Using the spin of an open shell in a 2-RDM bound: 7 electrons in 6 orbitals of CoFH₃²⁻

CoFH₃²⁻, tetrahedral at the metal. Bond lengths in Å: Co–H3, Co–H5 1.55. We keep 7 electrons in 6 delocalized ROHF/def2-SVP orbitals of the doublet, named by their main parts, and freeze the other 34. Filled in the mean field: 1 = d(Co), 2 = σ(Co–H3) + σ(Co–H5), 3 = σ(Co–H3) − σ(Co–H5). Half filled: 4 = d′(Co). Empty: 5 = d′′(Co), 6 = s(Co).

H = Σ h_pq E_pq + ½ Σ (pq|rs)(E_pq E_rs − δ_qr E_ps), where E_pq = a_p†a_q + b_p†b_q, and a and b annihilate up and down electrons. Our bounds are for this finite model, defined by these rounded integrals, with h_pq = h_qp, (pq|rs) = (qp|rs) = (rs|pq) and all others zero. Repulsion integrals under 4 were replaced by their mean field. All energies are in millihartree.
h11 = −3259, h22 = −1987, h33 = −1998, h44 = −3154, h55 = −3064, h66 = −1199, h13 = 179, h15 = −73, h24 = −202, h26 = 52, h35 = −385, h46 = 9
(11|11) = 922, (11|22) = 340, (11|33) = 368, (11|44) = 869, (11|55) = 835, (11|66) = 334, (22|22) = 372, (22|33) = 374, (22|44) = 329, (22|55) = 341, (22|66) = 284, (33|33) = 383, (33|44) = 354, (33|55) = 370, (33|66) = 290, (44|44) = 915, (44|55) = 819, (44|66) = 332, (55|55) = 884, (55|66) = 333, (66|66) = 286
(12|12) = 8, (13|13) = 22, (14|14) = 25, (15|15) = 35, (16|16) = 5, (23|23) = 156, (24|24) = 9, (25|25) = 11, (26|26) = 34, (34|34) = 4, (35|35) = 37, (36|36) = 38, (45|45) = 38, (46|46) = 6, (56|56) = 9
(11|13) = −91, (11|15) = 23, (11|24) = 60, (11|26) = 12, (11|35) = 121, (22|13) = 11, (22|26) = −49, (33|13) = 5, (33|24) = 7, (33|26) = −53, (44|13) = −85, (44|15) = 21, (44|24) = 63, (44|26) = 15, (44|35) = 120, (55|13) = −78, (55|15) = 22, (55|24) = 59, (55|26) = 7, (55|35) = 131, (66|13) = −5, (66|24) = 8, (66|26) = −18, (66|35) = 10
(12|23) = 29, (12|25) = −6, (12|36) = −12, (12|56) = 4, (13|15) = 4, (13|24) = −10, (13|26) = −12, (13|35) = −22, (14|23) = −5, (16|23) = −12, (16|36) = 6, (23|25) = −32, (23|34) = −6, (23|36) = −64, (23|45) = 8, (23|56) = 20, (24|26) = 4, (24|35) = 14, (25|34) = 4, (25|36) = 16, (25|45) = 5, (26|35) = 17, (34|36) = 4, (34|45) = 8, (36|45) = −4, (36|56) = −13

How cheaply can we narrow the window on the energy E of the lowest doublet, and how much comes from its spin alone? The variational 2-RDM (two-electron reduced density matrix) lower bound, or bootstrap, is a semidefinite program. Its unknowns are the one- and two-body moments (expectation values), and it minimizes ⟨H⟩ under conditions that the true state meets. The moments that it finds, the minimizer, need not be those of any state. They can be taken real, and averaged over spin rotations and the changes of orbitals' signs that leave H unchanged. For an open shell, averaging over rotations makes the program smaller but the bound weaker. We start with the sum rules ⟨N⟩ = 7, ⟨E_pq N⟩ = 7⟨E_pq⟩ and ⟨S²⟩ = ¾, and with ⟨O†O⟩ ≥ 0 for every O that removes two electrons (the P condition), adds two (Q) or moves one (G). Our plan from the start is to take the state with Sz = S in place of the average over rotations. In the first step we compare that with some cheap conditions, and then we set a target for the gap. At each later step we try further conditions, going on to larger ones, up to a limit, if none gains much. We shortlist them by their results, and from that list keep the cheapest that meets the target, or else the cheapest that gains at least three quarters as much as the best.

For orbital 1, say, α1 = a1†a1, β1 = b1†b1, α1′ = 1 − α1, n1 = E11, m1 = 2 − n1, q1 = n1 − 1, S1 is its spin, and z1 and s1 project on zero and single occupation. A configuration lists the number of electrons in each orbital. The upper bound comes from a truncated configuration-interaction (CI) trial state, here CI in the configurations 222100, 022120, 121120, 122110, 221110, 220120, 211111, 220102, 202102, 211210, 212020 and 221011, at −8953.76. Its main configurations, with their weights rounded down, are 222100 96.3%, 022120 2.7%, 121120 0.21%, 122110 0.14%, 221110 0.14%, 220120 0.13%. We build several such states with the help of full CI, which is affordable here, and pick one with a small error. Full CI also guides the search, by showing how much is left to gain. Numbers are computed in floating point unless they are called proved. Proved bounds are rounded outwards. Unproved energies and gains can be off by 1 in their last digit, as we round them so that they add up. Working uses the printed numbers, an expectation value given without working uses the unrounded moments, and a 0 may be a small number rounded.

Step 1. P, Q and G give −8958.70, which leaves a gap of 4.94. We show a few of the moments, rounded, in units of 10⁻⁴. We mostly pick ones that differ a lot from the trial state's, or that a test below depends on.
moment | meaning | trial state | minimizer
n5 | electrons in d′′(Co) | 669 | 918
z3 | orbital 3 empty | 21 | 58
S1·S4 | spin correlation of d(Co) and d′(Co) | −2 | 66
S3·S4 | spin correlation of orbital 3 and d′(Co) | −11 | −115
S4·S5 | spin correlation of d′(Co) and d′′(Co) | −12 | 117
E53 | an electron from orbital 3 to d′′(Co) | 173 | 430
E63² | a pair from orbital 3 to s(Co) | −535 | −913
Against the trial state, the minimizer changes the terms of H that move no electrons by +6.4. Among the others, it saves most on moving an electron from orbital 3 to d′′(Co) (−2.1), then a pair from orbital 3 to s(Co) (−1.4), then a pair from orbital 3 to d′′(Co) (−1.4).

In this step we search separately for inequalities that involve the total spin, and reserve up to two numbered tests for them, even if other kinds of test promise more. To find the other numbered tests, we scan thousands of simple inequalities and equations at the minimizer, and pick a few that it breaks, favouring short ones with a large estimated gain. For contrast, we sometimes add one that it meets.

(1) Let T = S2 + S3, the spin of orbitals 2 and 3, and R = S − T. They must couple to spin ½, so T·S = ½(S² + T² − R²) is 0 if T² = 0, and otherwise has these ranges: T² = ¾, −¼ to ¾; T² = 2, −½ to 1. So T² + 3 T·S ≥ 0.
⟨T²⟩ = ⟨¾ s2 + ¾ s3 + 2 S2·S3⟩ = ¾(23) + ¾(66) + 2(−11) ≈ 45
⟨T·R⟩ = ⟨S1·S2 + S2·S4 + S2·S5 + S2·S6 + S1·S3 + S3·S4 + S3·S5 + S3·S6⟩ = −9 + (−23) + (−8) + 2 + (−18) + (−115) + (−18) + (−3) = −192
With T·S = T² + T·R, ⟨T² + 3 T·S⟩ = ⟨4 T² + 3 T·R⟩ = 4(45) + 3(−192) = −396, which is impossible. The trial state gives 40.

(2) While orbital 3 holds one electron, the other orbitals have spin 0 or 1, to make ½ in all. Then S3·S = ½(S² + S3² − (S − S3)²) is ¾ or −¼. So S3·S ≥ −¼ s3.
⟨S3·S⟩ = ⟨¾ s3 + S1·S3 + S2·S3 + S3·S4 + S3·S5 + S3·S6⟩ = ¾(66) + (−18) + (−11) + (−115) + (−18) + (−3) = −115.5
⟨¼ s3 + S3·S⟩ = ¼(66) + (−115.5) = −99, which is impossible. The trial state gives 13.3.

(3) The spin of d′(Co) can couple to orbital 3 only while that holds one electron, and S3·S4 is −¾ in a singlet and ¼ in a triplet. So S3·S4 ≥ −¾ s3.
⟨¾ s3 + S3·S4⟩ = ¾(66) + (−115) = −65.5, which is impossible. The trial state gives 24.2.

Erdahl's T1 condition is ⟨O†O + OO†⟩ ≥ 0 for any sum O of products of three annihilators. The three-body terms cancel. T2 is like T1, but for products of a creator followed by two annihilators. Three sets in braces give the orbitals for each of O's three factors. Doublet or quartet limits O to that spin.
A condition's cost is its number of Lagrange multipliers: one for an equation or inequality, and r(r + 1)/2 for each spin block with r rows, which makes 2034 for P, Q and G. Its least eigenvalue is that of its matrix at the current minimizer, in the moments' units, with a row for each distinct product of operators. Its gain is the rise in the bound when we add it and solve again.
Instead of averaging over rotations, we can take the member |ψ⟩ of the multiplet with Sz = S. Its up and down moments are then separate unknowns, the sum rules say that N↑ − 4, N↓ − 3 and S₊ = Σ a_p†b_p annihilate it, and each block has one change in Sz instead of one spin.
To search for good orbitals for a type of condition, we estimate the gains of many choices, solve with up to three of the most promising, and list the best. Other candidates may just take the orbitals of a numbered test. In all we solve with 13 conditions, and list 10.
condition | cost | least eigenvalue | gain
(2) alone | 1 | – | 0.44
(1) alone | 1 | – | 0.50
(2) for every choice of orbitals | 6 | – | 0.63
(1) for every choice of orbitals | 15 | – | 0.66
(3) for every choice of orbitals | 30 | – | 0.42
doublet T2 on {1,3,5}†{4}{1,3,5} | 171 | −199 | 0.54
T2 on {1,3,5}†{4}{2,3,5} | 216 | −190 | 0.80
quartet T2 on {1,2,3,5,6}†{2,4,6}{3,4,6} | 465 | −51 | 1.00
T1 on {2,5}{1,3,6}{3,4,6} | 484 | −109 | 1.81
P, Q and G for Sz = S | 5772 | – | 2.55
Taking Sz = S gains most in this table, but we put a low cap on the others' cost. Adding all of T1 instead would gain 3.40 at a cost of 2695. As planned, we take Sz = S from now on, and the gap falls to 2.39. We set a target of 0.5.

Step 2.
moment | meaning | trial state | minimizer
s4 | d′(Co) singly occupied | 9997 | 9960
m3n6 | holes in orbital 3 times electrons in s(Co) | 39 | 108
α4 − β4 | spin density of d′(Co) | 9961 | 9903
α5 − β5 | spin density of d′′(Co) | 20 | 56
E53² | a pair from orbital 3 to d′′(Co) | −717 | −938

The negative eigenvalues of the whole T1 matrix, over spin orbitals, add up to −539 in those units, with most weight on products of the orbitals 236 (15%), 145 (12%), 114 (7%) and 356 (7%). Those of T2 add up to −2348, led by 5†14 (4%), 5†36 (4%), 1†36 (4%) and 1†35 (3%).

(4) This tests the amplitude for moving a pair from d(Co) to orbital 3 with the T2 operators u = a1†b3b6, v = a1†b1b6 and w = a3†b1b6, writing (u,v) for ⟨u†v + vu†⟩.
(u,u) = ⟨α1′β3β6 + α1β3′β6′⟩ = ⟨β3′ − α1′β3′ + α1′β6 − β3′β6⟩ = 63 − 22 + 2 − 25 = 18
(v,v) = ⟨α1′β1β6 + α1β1′β6′⟩ = ⟨β1′ − α1′β1′ + α1′β6 − β1′β6⟩ = 337 − 298 + 2 − 7 = 34
(w,w) = ⟨β1α3′β6 + β1′α3β6′⟩ = ⟨β1′ − β1′α3′ − β1′β6 + α3′β6⟩ = 337 − 24 − 7 + 26 = 332
(u,v) = ⟨−b3†b1 + b3†b1α1′ + b3†b1β6⟩ = −69 + 41 + (−4) = −32
(u,w) = ⟨−a3†b3†b1a1⟩ = −84
(v,w) = ⟨a3†a1β1′ − a3†a1β6⟩ = 52 − (−4) = 56
For O = 6u + 3v + w, (O,O) = 36(18) + 9(34) + 332 + 36(−32) + 12(−84) + 6(56) = −538, which is impossible. The trial state gives 222. Mixing in 538/760 ≈ 71% of the trial state would repair it, so alone it can close at most that much of the gap.

(5) In a doublet, the spins of orbital 3 and s(Co) are correlated equally along every axis, since S3·S6 − 3 S3z S6z has spin 2, which can't couple ½ to ½.
⟨S3·S6 − 3 S3z S6z⟩ = ⟨½ α3′α6 − ½ β3′α6 − ½ α3′β6 − a3†b6†b3a6 + ½ β3′β6⟩ = ½(26) − ½(31) − ½(26) − 1 + ½(25) = −4, which is impossible.

(6) X = β2′ + β3′ − α6 takes integer values, so X(X − 1) ≥ 0.
⟨½X(X − 1)⟩ = ⟨α6 + β2′β3′ − β2′α6 − β3′α6⟩ = 35 + 8 − 22 − 31 = −10, which is impossible. The trial state gives 0.9.

(7) W = S4·S6 − 3 S2·S6 vanishes unless s(Co) has an unpaired electron. If only orbital 4 has one too, W ≥ −¾, and if only 2 has, W ≥ −¾. If both have, W is −½ in the quartet and ½ ± ½√13 in the doublets. So, rounding down, W ≥ −(11/8) s6.
⟨(11/8) s6 + S4·S6 − 3 S2·S6⟩ = (11/8)(8) + (−2) − 3(2) = 3, so it holds. The trial state gives 11.5.

Braces limit O to some orbitals. We can ask that a few orbitals have a positive reduced density matrix, with only the electron numbers and spins that the other orbitals can complete. Its higher moments are new unknowns, shared with any other condition on those orbitals. Spin-resolved P, Q and G count only the part of O|ψ⟩ whose spin equals its Sz = M ≥ 0. With O′ = [S₊, O] and O″ = [S₊, O′], its squared norm is ⟨O†O⟩ − ⟨O′†O′⟩/(2M + 2) + ⟨O″†O″⟩/(2(2M + 2)(2M + 3)). The quadrupole sum rules say that all two-body operators of spin 2 have zero expectation in a doublet.
We solve with 15 conditions, and list 12.
condition | cost | least eigenvalue | gain
(4) alone | 1 | – | 0.04
density matrix of {2,6} | 26 | – | 0.01
(6) for every choice of orbitals | 60 | – | 0.19
T1 on {2,3,6} | 92 | −10 | 0.37
quadrupole sum rules | 120 | – | 0.17
(7) for every choice of orbitals | 120 | – | 0.00
(4) for every choice of orbitals | 120 | – | 0.04
density matrix of {2,3,6} | 218 | – | 0.49
T2 on {1,3}†{6}{1,3,5} | 384 | −14 | 0.15
spin-resolved Q | 786 | −10 | 0.10
spin-resolved P | 786 | −5.0 | 0.02
spin-resolved G | 3294 | −19 | 0.29
We keep T1 on {2,3,6}, and the gap falls to 2.02.

Step 3.
moment | meaning | trial state | minimizer
s4 | d′(Co) singly occupied | 9997 | 9964
m1q4 | holes in d(Co) times excess electrons in d′(Co) | 0 | 47
α4 − β4 | spin density of d′(Co) | 9961 | 9902
α5 − β5 | spin density of d′′(Co) | 20 | 47
E53² | a pair from orbital 3 to d′′(Co) | −717 | −906

The negative eigenvalues of T1 add up to −462, led by 236 (10%), 356 (10%), 145 (7%) and 135 (7%). Those of T2 add up to −2151, led by 1†36 (5%), 5†36 (4%), 1†35 (3%) and 4†36 (3%).

(8) X = α4 + β4 − β1′ takes integer values, so X(X − 1) ≥ 0.
⟨½X(X − 1)⟩ = ⟨β1′ − β1′α4 − β1′β4 + α4β4⟩ = 344 − 329 − 45 + 23 = −7, which is impossible. The trial state gives 1.7.

(9) In a doublet, the spins of orbital 3 and d′′(Co) are correlated equally along every axis, since 3 S3z S5z − S3·S5 has spin 2, which can't couple ½ to ½.
⟨3 S3z S5z − S3·S5⟩ = ⟨−½ α3′α5 + ½ β3′α5 + ½ α3′β5 + a3†b5†b3a5 − ½ β3′β5⟩ = −½(63) + ½(55) + ½(37) + 1 − ½(41) = −5, which is impossible.

T2′ extends T2 by letting each of its two squares add its own single annihilators, on any of the same orbitals, to O.
We solve with 19 conditions, and list 12. From a long list like this one we also drop some at random, but never the best of all.
condition | cost | least eigenvalue | gain
(8) for every choice of orbitals | 30 | – | 0.01
T1 on {3,5,6} | 92 | −9.7 | 0.08
quadrupole sum rules | 120 | – | 0.08
T2 on {1,3}†{6}{1,3} | 176 | −15 | 0.09
T2′ on {1,3} | 216 | −0.74 | 0.00
density matrix of {2,3,6} | 218 | – | 0.12
T1 on {2,3,5,6} | 620 | −14 | 0.40
spin-resolved P | 786 | −5.0 | 0.01
spin-resolved Q | 786 | −13 | 0.10
T2′ on {1,3,5}†{6}{1,3,5} | 1350 | −16 | 0.19
T1 on {6}{2,3,5,6}{1,2,3,4,5} | 1350 | −14 | 0.58
spin-resolved G | 3294 | −17 | 0.23
We keep T1 on {6}{2,3,5,6}{1,2,3,4,5}, and the gap falls to 1.44.

Step 4.
moment | meaning | trial state | minimizer
n6 | electrons in s(Co) | 33 | 69
m3n6 | holes in orbital 3 times electrons in s(Co) | 39 | 80
α1 − β1 | spin density of d(Co) | 15 | 31
α4 − β4 | spin density of d′(Co) | 9961 | 9929
E53 | an electron from orbital 3 to d′′(Co) | 173 | 230
Against the trial state, the minimizer changes the terms of H that move no electrons by +2.31. Among the others, it saves most on moving an electron from orbital 3 to d′′(Co) (−0.42), then two electrons from orbitals 2 and 3 to d′(Co) and d′′(Co) (−0.41), then an electron from d(Co) to orbital 3 (−0.38).

The negative eigenvalues of T1 add up to −278, led by 135 (8%), 356 (7%), 145 (7%) and 114 (6%). Those of T2 add up to −1502, led by 1†35 (3%), 5†36 (3%), 1†36 (3%) and 6†15 (3%).

(10) This tests the amplitude for moving an electron from d(Co) to orbital 3 with the T2 operators u = a4†b3b6, v = a1†b2b6, w = a4†b2b5 and x = a4†b1b6.
(u,u) = ⟨β3α4′β6 + β3′α4β6′⟩ = ⟨β6 + β3′α4 − β3′β6 − α4β6⟩ = 31 + 31 − 19 − 26 = 17
(v,v) = ⟨α1′β2β6 + α1β2′β6′⟩ = ⟨β2′ − α1′β2′ + α1′β6 − β2′β6⟩ = 20 − 8 + 4 − 14 = 2
(w,w) = ⟨β2α4′β5 + β2′α4β5′⟩ = ⟨β5 + β2′α4 − β2′β5 − α4β5⟩ = 337 + 16 − 11 − 332 = 10
(x,x) = ⟨β1α4′β6 + β1′α4β6′⟩ = ⟨β6 + β1′α4 − β1′β6 − α4β6⟩ = 31 + 321 − 16 − 26 = 310
(u,v) = ⟨−a4†b2†b3a1⟩ = 2
(u,w) = ⟨b3†b6†b5b2⟩ = −12
(u,x) = ⟨−b3†b1α4 + b3†b1β6⟩ = −73 + 0 = −73
(v,w) = ⟨−a4†b6†b5a1⟩ = −1
(v,x) = ⟨−a4†b2†b1a1⟩ = −26
(w,x) = ⟨b1†b6†b5b2⟩ = 18
For O = 4u + 3v + 2w + x, (O,O) = 16(17) + 9(2) + 4(10) + 310 + 24(2) + 16(−12) + 8(−73) + 12(−1) + 6(−26) + 4(18) = −184, which is impossible. The trial state gives 115.

We solve with 23 conditions, and list 12.
condition | cost | least eigenvalue | gain
(10) with any coefficients | 10 | −6.1 | 0.02
quadrupole sum rules | 120 | – | 0.03
T2′ on {1,3} | 216 | −4.0 | 0.01
T2 on {1,3,5}†{6}{1,3} | 384 | −7.6 | 0.03
T1 on {2,3,5,6} | 620 | −7.5 | 0.09
spin-resolved P | 786 | −8.0 | 0.01
spin-resolved Q | 786 | −8.3 | 0.08
T2 on {1,4}†{5,6}{1,2,3} | 1488 | −6.4 | 0.03
T1 on {1,2,3,5,6} | 2660 | −14 | 0.30
spin-resolved G | 3294 | −14 | 0.17
T2 on {1,3,5}†{4,6}{1,3,5} | 3312 | −12 | 0.14
all of T1 | 8610 | −21 | 0.75
We keep all of T1, and the gap falls to 0.69.

Step 5.
moment | meaning | trial state | minimizer
m1 | holes in d(Co) | 594 | 645
s4 | d′(Co) singly occupied | 9997 | 9978
α1 − β1 | spin density of d(Co) | 15 | 35
α4 − β4 | spin density of d′(Co) | 9961 | 9933
E31 | an electron from d(Co) to orbital 3 | 146 | 159

The whole T1 matrix has hardly any negative part. The negative eigenvalues of T2 add up to −272, led by 5†36 (6%), 3†35 (6%), 3†34 (5%) and 3†25 (4%).

We solve with 13 conditions, and list 11.
condition | cost | least eigenvalue | gain
quadrupole sum rules | 120 | – | 0.01
density matrix of {1,3,5} | 218 | – | 0.01
spin-resolved P | 786 | −0.09 | 0.00
spin-resolved Q | 786 | −2.8 | 0.02
density matrices of {1,2,3}, {1,3,4}, {1,3,5} and {1,3,6} | 872 | – | 0.04
T1 on {1,2,3,5,6} | 2660 | 0.10 | 0.00
T1 on {1,2,3,4,5} | 2660 | 0.01 | 0.00
spin-resolved G | 3294 | −3.8 | 0.05
T2 on {1,2,3}†{2,3,5}{1,3,4,5} | 8412 | −2.3 | 0.03
T2 on {1,2,3,4,5}†{2,3}{1,2,3,4,5,6} | 23240 | −3.0 | 0.06
T2 on {1,2,3,4,5,6}†{2,3,5}{1,3,4,5,6} | 57468 | −6.6 | 0.28
The last addition has cut the gain of T1 on {1,2,3,5,6} from 0.30 to 0.00. We keep T2 on {1,2,3,4,5,6}†{2,3,5}{1,3,4,5,6}, and the gap falls to 0.41.

That meets the target. All three spin-resolved conditions and the quadrupole sum rules, in place of our additions, would leave 1.91. Leaving out each addition in turn would lose 0.00, 0.00, 0.06 and 0.28. So all of T1, the costliest that the target can spare, could now be dropped, which would save 8610 and leave a gap of 0.47. For comparison, P, Q and G for Sz = S would leave 0.69 with all of T1 at a cost of 8610, or 0.33 with all of T2′ at a cost of 109632.

For the conditions that we kept, the Lagrange multipliers write H as a constant plus terms with nonnegative expectation values (a sum-of-squares certificate, too long to print). Rounding them and the trial state, checking in exact arithmetic and rounding the result outwards proves −8954.18 ≤ E ≤ −8953.76.
Evaluating the certificate in the trial state shows where the remaining gap is, rounded so as to add up: 0.05 in P, 0.09 in Q, 0.05 in G, 0.08 in all of T1 and 0.14 in T2 on {1,2,3,4,5,6}†{2,3,5}{1,3,4,5,6}. The other conditions have under 0.01 each. Full CI gives −8954.07, so 0.31 of the gap is the trial state's own error.